Stability against breakup of charges (−1, −1, −2, +4) of masses (3, 3, 3, 1) in a plane

Four point charges move in a continuous plane, with H = Σ pᵢ²/2mᵢ + Σᵢ<ⱼ qᵢqⱼ/rᵢⱼ and ħ = 1. Particles 1 to 4 have charges −1, −1, −2, +4 and masses 3, 3, 3, 1. E is the bottom of the spectrum, at zero total momentum, with identical particles symmetric in space. Labels such as 14 name groups of particles. Is there a bound state, and by how much?

All bounds are rounded outwards (lower ones down, upper ones up). Percentages come from the printed numbers and, except the first trial function's, are rounded down.

By the HVZ theorem the continuum starts at the lowest breakup into two fragments. A trial energy proves binding only against lower bounds on those. A fragment with no attraction counts as 0, and a pair with attraction −g/r and ν = 1/mᵢ + 1/mⱼ has −2g²/ν. Triples are bounded below by a verified local energy (Barta) or by their pairs. Upper bounds come from Gaussians or from their own breakups. Rounded outwards:
14, 24: g = 4, ν = 4/3, energy −24
34: g = 8, ν = 4/3, energy −96
124: [−45.716, −45.541], at least 89% below its pair 14
134, 234: [−109.152, −108.650], at least 13% below its pair 34

The breakups, up to symmetry, are:
fragments | their charges | energy
134 + 2 | +1, −1 | [−109.152, −108.650]
12 + 34 | −2, +2 | −96
124 + 3 | +2, −2 | [−45.716, −45.541]
13 + 24 | −3, +3 | −24
123 + 4 | −4, +4 | 0
The lowest is 134 + 2. If the lowest breakup has oppositely charged fragments, their 1/r tail binds them. Here every breakup is of that type. So the system is bound whatever a trial function gives.

A first trial function is exp(−Σ aᵢⱼrᵢⱼ²), with a₁₄ = a₂₄ = 2.8, a₃₄ = 56 and the rest zero. Its kinetic energy is Σaν ≈ (2 × 2.8 × 4/3 + 56 × 4/3) ≈ 82.1. Each ⟨1/r⟩ is √(2π/Ω), where Ω is the pair's resistance in a network of conductances aᵢⱼ: Ω₁₂ = 0.7143, Ω₁₃ = Ω₂₃ = 0.3750, Ω₁₄ = Ω₂₄ = 0.3571, Ω₃₄ = 0.01786. The potential energy is 2.966 + 4 × 4.093 − 8 × 4.195 − 8 × 18.76 ≈ −164.3. The total, about −82.2, is 25% short of −109.152.

Sums of such Gaussians, symmetrized and with every aᵢⱼ locally optimized as a random search adds terms, under a growing cap on their widths, give in ball arithmetic the upper bounds U. Margins are relative, and rounded down.
Gaussians | U | margin below −109.152 | below −108.650 (no proof) | seconds
1 | −89.5 | −18.1% | −17.7% | 0.02
3 | −108.6 | −0.506% | −0.0461% | 0.06
8 | −114.3 | 4.71% | 5.20% | 0.2
20 | −115.150 | 5.49% | 5.98% | 0.8
60 | −115.319 | 5.64% | 6.13% | 2.1
200 | −115.330 | 5.65% | 6.14% | 11

U first passes −109.152 with eight Gaussians. The system is bound, by at least 6.17. A separate splitting of H into triples gives E ≥ −119.25, so the binding energy is at most 10.6.

In the last trial state (⟨1/r⟩ is rounded so as to raise the energy, and ⟨r⟩ is uncertified):
pairs | qᵢqⱼ | ⟨1/r⟩ | ⟨r⟩ | ⟨r⟩ of the pair alone
12 | +1 | 5.9827 | 0.269 | –
13, 23 | +2 | 8.5160 | 0.201 | –
14, 24 | −4 | 10.064 | 0.198 | 0.167
34 | −8 | 23.774 | 0.0841 | 0.0833